Two protons and three neutrons in the 0g9/2 shell with a delta force: bounds on the lowest I = 5/2, T = 1/2 level

Two protons and three neutrons occupy one j = 9/2 orbit, a finite basis of 20 states, as in the simplest model of ⁸⁵Mo on a ⁸⁰Zr core. In MeV,
H = −2 n₀ − 1.55 n₁ − 0.48 n₂ − 0.67 n₃ − 0.25 n₄ − 0.55 n₅ − 0.15 n₆ − 0.6 n₇ − 0.08 n₈ − 1.09 n₉,
where n_J counts the pairs of angular momentum J = 0, …, 9 (isospin 1 for even J, 0 for odd). The pair energies are those of an attractive contact force whose spin-triplet strength is 1.5 times its singlet strength, scaled and rounded. Bound E, the lowest of the 14 levels with total spin I = 5/2 and isospin T = 1/2.

Bounds are rounded outwards (lower ones down, upper ones up), and the certificate's collected terms down. Gaps and percentages come from the printed numbers.

⟨H⟩ depends only on the mean n_J ≥ 0, so minimizing it under any conditions that every state obeys bounds E from below. There are 5·4/2 = 10 pairs, so E ≥ 10·(−2) = −20. Written as a sum over pairs, T² fixes Y = n₀ + n₂ + n₄ + n₆ + n₈ at T(T + 1)/2 + 3·5·3/8 = 6. Likewise I² fixes X = 2 n₁ + 6 n₂ + 12 n₃ + 20 n₄ + 30 n₅ + 42 n₆ + 56 n₇ + 72 n₈ + 90 n₉ at I(I + 1) + 5·3·j(j + 1) = 35/4 + 1485/4 = 380. These sum rules give −15.83, at n₀ = 103/18, n₈ = 5/18 and n₉ = 4.

The square of the rank-k multipole operator (k = 2, …, 9) can't be negative. Recoupled into pairs, it is G_k = 5 + 2 Σ R_k(J) n_J ≥ 0, with R_k(J) = −10(−1)^J{9/2 9/2 J; 9/2 9/2 k} (a 6j symbol). The isovector one (k ≥ 1) is G′_k = 15 + 2 (Σ_(J even) − 3 Σ_(J odd)) R_k(J) n_J ≥ 0. The SO(5) quasi-spin Casimir gives n₀ = [(5 − v)(21 − v)/4 + t(t + 1) − 3/4]/10 at seniority v and reduced isospin t. State counting allows (v, t) = (3, 3/2), (3, 1/2) and (5, 1/2), with n₀ = 6/5, 9/10 and 0, so n₀ ≤ 6/5.

Of these 18 inequalities the minimum violates seven. Each step imposes the violated one that raises the bound most. Only the closest runners-up are named, and bounds come from the unrounded minima.
1. Imposing n₀ ≤ 6/5 gives E ≥ −9.11, at n₀ = 6/5, n₁ = 1/10, n₂ = 24/5 and n₉ = 39/10. In its place, G₅ (which was −6.2) would give −12.37, G₇ (which was −6.4) would give −12.71 and G₉ (which was −6.4) would give −12.85.
2. G′₁ = 15 − (198 n₀ − 570 n₁ + 174 n₂ − 450 n₃ + 118 n₄ − 234 n₅ + 30 n₆ + 78 n₇ − 90 n₈ + 486 n₉)/99 is −14.4 there. Imposing G′₁ ≥ 0 gives E ≥ −9.04, at n₀ = 6/5, n₁ ≈ 1.11, n₂ ≈ 3.45, n₈ ≈ 1.35 and n₉ ≈ 2.89. In its place, G₉ (which was −2.5) would give −9.06.
3. G₃ = 5 − (6006 n₀ + 4550 n₁ + 2093 n₂ − 555 n₃ − 2429 n₄ − 2709 n₅ − 1120 n₆ + 1568 n₇ + 2940 n₈ − 1764 n₉)/3003 is −1.1 there. Imposing G₃ ≥ 0 gives E ≥ −8.94, at n₀ = 6/5, n₁ ≈ 1.11, n₂ ≈ 3.03, n₆ ≈ 0.913, n₈ ≈ 0.853 and n₉ ≈ 2.89.
Now all 18 hold. For a certificate, subtract the conditions with rounded multipliers, collect terms, and give all 10 pairs the lowest coefficient:
H ≥ H − 1.362 (6/5 − n₀) − 0.02108 G′₁ − 0.09137 G₃ − 1.131 (Y − 6) − 0.005599 (X − 380)
≥ 6.5061 − 1.5441 n₀ − 1.5442 n₁ − 1.5439 n₂ − 0.8499 n₃ − 1.5418 n₄ − 0.8503 n₅ − 1.5439 n₆ − 0.8493 n₇ − 1.5439 n₈ − 1.5441 n₉
≥ 6.5061 − 10·1.5442 ≥ −8.94.
Leaving out one group at a time, the linear program falls to −10.45 without seniority, to −9.04 without the odd-rank G_k and to −9.02 without the G′_k, and can spare the even-rank G_k.

Trial states in this sector bound E from above. One of greatest G₂, with n_J ≈ 0.41, 0.51, 2.35, 0.74, 1.46, 0.24, 0.31, 0.74, 1.47, 1.77, gives E ≤ −6.27. The best I = 5/2, T = 1/2 vector in 330 determinants (80 ms), with n_J ≈ 1.05, 0.61, 1.42, 0.30, 1.00, 0.45, 2.10, 0.68, 0.42, 1.96, gives E ≤ −7.32. The best vector's excess of 1.62 MeV over −8.94 comes from the certificate's terms (multiplier times value in the unrounded state), led by 0.6949·0.678 for n₇ (29%), 0.6939·0.452 for n₅ (19%), 0.09137·3.41 for G₃ (19%), 0.6943·0.297 for n₃ (13%) and 1.362·0.150 for (6/5 − n₀) (13%).

For O of the form a†a†a† (T1) or a†a†a (T2), the three-body terms of O†O + OO† ≥ 0 cancel, which leaves 49 matrix conditions on the n_J, of size ≤ 10. Step 3 violates ten, above all T2 at rank 11/2 and isospin 1/2. That one implies −22 n₀ + 91 n₁ − 21 n₂ + 147 n₃ + 6 n₄ + 72 n₅ + 15 n₆ + 37 n₇ + 31 n₈ − 40 n₉ ≥ 0, where step 3 has −64, and this cut alone gives −8.86. With all 49, a minimum (uncertified) has n_J ≈ 1.20, 1.38, 1.80, 0.00, 1.39, 0.08, 0.26, 0.00, 1.35, 2.53.
conditions | E ≥ | gap | time
sum rules | −15.83 | 314% | <1 ms
linear program | −8.94 | 60% | 2 ms
+ T1 | −8.94 | 60% | 30 ms
+ T2 | −8.72 | 52% | 90 ms
Gaps to the upper bound are shares of the 2.71 MeV of binding below −4.61, the mean energy of all T = 1/2 states. So −8.72 ≤ E ≤ −7.32 MeV, with the lower bound from the T2 row, whose own certificate isn't printed.

Adding ⟨H⟩ ≤ −7.32 and extremizing each n_J encloses its mean in the true lowest state.
J | linear program | + T1, T2
0 | 0.04 to 1.20 | 0.29 to 1.20
1 | 0.00 to 2.46 | 0.01 to 1.87
2 | 0.00 to 4.72 | 0.00 to 3.62
3 | 0.00 to 2.02 | 0.00 to 1.90
4 | 0.00 to 5.27 | 0.00 to 4.22
5 | 0.00 to 1.98 | 0.00 to 1.65
6 | 0.00 to 5.14 | 0.00 to 4.51
7 | 0.00 to 2.32 | 0.00 to 2.07
8 | 0.00 to 3.18 | 0.00 to 2.74
9 | 0.53 to 2.89 | 0.78 to 2.67
An average state of this isospin has n₀ = 2/15, so the lowest one has at least 2.1 times as many J = 0 pairs.